⁵⁶Ni in the f7/2–p3/2–p1/2–f5/2 shell model with a contact force

⁵⁶Ni is modelled as eight protons and eight neutrons outside an inert ⁴⁰Ca core, in the finite basis of the orbits 0f7/2, 1p3/2, 1p1/2 and 0f5/2 at ε = 0, 2.1, 4 and 6.5 MeV. They interact only through the contact force −C b³ δ(r₁ − r₂), for oscillator orbitals of length b, with C = 80 MeV for pairs of isospin 0 and 60 MeV for isospin 1. Bound the ground-state energy E, the lowest of 1.1×10⁹ levels.

Bounds are rounded outwards (lower ones down, upper ones up). Gaps come from the printed numbers, and each set of other percentages is rounded to sum to 100%, counting any unlisted rest.

Some diagonal elements of the interaction V, in MeV:
f7/2–f7/2, J = 0…7: −2.92, −2.04, −0.69, −0.96, −0.34, −0.91, −0.17, −1.59
f7/2–p3/2, J = 2…5: −0.75, −0.83, −0.07, −1.46 (T = 0) and −0.84, 0, −0.26, 0 (T = 1)
p3/2–p3/2, J = 0…3: −2.16, −1.73, −0.43, −1.73
Between J = 0 pairs in f7/2, p3/2, p1/2, f5/2, V ≈ [−2.92, −1.16, −0.82, −2.53; −1.16, −2.16, −1.53, −1.01; −0.82, −1.53, −1.08, −0.71; −2.53, −1.01, −0.71, −2.19].

Average over all determinants of protons (f7/2)⁸, neutrons (f7/2)⁸. Pair counts times means of the unrounded V, isospin 0 then 1, are 36·(−1.2971) + 84·(−0.4169) for f7/2–f7/2. With Σε = 0, this centroid gives E ≤ −81.71.

H is the sum over 120 pairs of V + (ε₁ + ε₂)/15, whose lowest eigenvalues, with their (J, T), are at least −8.003 (1, 0), −5.927 (0, 1), −3.067 (3, 0), −2.880 (2, 0), −2.770 (1, 0) and −2.406 (1, 0). So E ≥ 120·(−8.003) ≥ −960.36. By Yang's bound one pair state holds at most 16·26/(2·40) = 26/5 pairs, so filling the multiplets gives E ≥ (78/5)·(−8.003) + (78/5)·(−5.927) + (182/5)·(−3.067) + 26·(−2.880) + (78/5)·(−2.770) + (54/5)·(−2.406) ≥ −473.03.

Minimizing ⟨H⟩ over two-body density matrices that obey necessary conditions gives a lower bound. Coupled to good angular momentum, the matrix has 195 entries. D, Q and G require ⟨O†O⟩ ≥ 0 for O = aa, a†a† and a†a, and T1 and T2 require ⟨O†O + OO†⟩ ≥ 0 for a†a†a† and a†a†a, in blocks labelled by the rank and isospin of O. Where a row's optimum clearly violates a block not yet imposed, one is named.
conditions | blocks, largest size | E ≥ | gap | violated eigenvalue | time
D | 14, 8 | −960.32 | 10497% | G(0, 1): −5.8 | 50 ms
DQ | 28, 8 | −960.32 | 10497% | G(0, 1): −5.8 | 0.1 s
DG | 30, 13 | −109.29 | 330% | T2(5/2, 1/2): −0.28 | 0.2 s
DQG | 44, 13 | −109.29 | 330% | T2(5/2, 1/2): −0.28 | 0.2 s
+T1 | 63, 61 | −106.05 | 291% | T2(3/2, 1/2): −0.21 | 2 s
+T2 | 84, 183 | −94.53 | 153% | – | 35 s
From above, Hartree–Fock (0.1 s) gives −81.71. So −94.53 ≤ E ≤ −81.71 MeV, with the lower bound from the +T2 row, whose own certificate isn't printed. Gaps to that upper bound are shares of 8.37 MeV, the depth of V's lowest eigenvalue, and include that state's own error.

In the trial state, the DQG certificate's squares make up its gap of 27.58 MeV (G 96%, D 4%). Of its 16 G blocks, these matter most. Listed, from unrounded values, are the lowest eigenvalue at the DQ optimum, the MeV lost if the block is dropped, its squares' value in the trial state, and the main transitions in its leading square.
block | eigenvalue | loss | value | transitions
(0, 1) | −5.78 | 39 | 0 | 45% f7/2→f7/2, 34% f5/2→f5/2, 14% p3/2→p3/2
(1, 0) | −5.78 | 23 | 1.35 | 47% f5/2→f7/2, 20% f5/2→f5/2, 10% p1/2→p3/2
(1, 1) | −1.65 | 19 | 5.79 | 41% f5/2→f7/2, 17% f7/2→f7/2, 11% f7/2→f5/2
(3, 0) | −5.78 | 14 | 1.79 | 43% f7/2→f7/2, 27% f5/2→f5/2, 21% f5/2→f7/2
(2, 1) | −5.78 | 11 | 1.71 | 24% f5/2→f7/2, 16% f7/2→f7/2, 14% p3/2→f7/2
(2, 0) | −5.47 | 6.6 | 2.45 | 39% p3/2→f7/2, 22% f7/2→p3/2, 17% f5/2→p1/2
(3, 1) | −5.47 | 4.8 | 5.11 | 25% f7/2→f7/2, 22% f5/2→f7/2, 16% p3/2→p3/2
(5, 0) | −5.77 | 4.3 | 2.46 | 49% f5/2→f7/2, 24% f7/2→f7/2, 14% f5/2→f5/2

The orbits' occupations (uncertified), and the number of pairs in the fullest J = 0 isotriplet, with I the total spin:
optimum | f7/2 | p3/2 | p1/2 | f5/2 | pairs | ⟨I²⟩
DQ | 6.80 | 2.98 | 1.46 | 4.76 | <0.001 | −2013.8
DQG | 8.22 | 3.30 | 1.55 | 2.93 | 3.07 | 0.01
+T1 | 8.92 | 2.98 | 1.28 | 2.82 | 2.78 | 0.1
+T2 | 11.32 | 2.18 | 0.72 | 1.78 | 2.68 | 9.9
Hartree–Fock | 16.00 | 0 | 0 | 0 | 3.00 | 0

With ⟨H⟩ ≤ −81.71 added, the last rung proves that the lowest state has, on average, 4.75 to 16.00 nucleons in f7/2, 0.00 to 7.48 in p3/2, 0.00 to 3.78 in p1/2 and 0.00 to 5.74 in f5/2.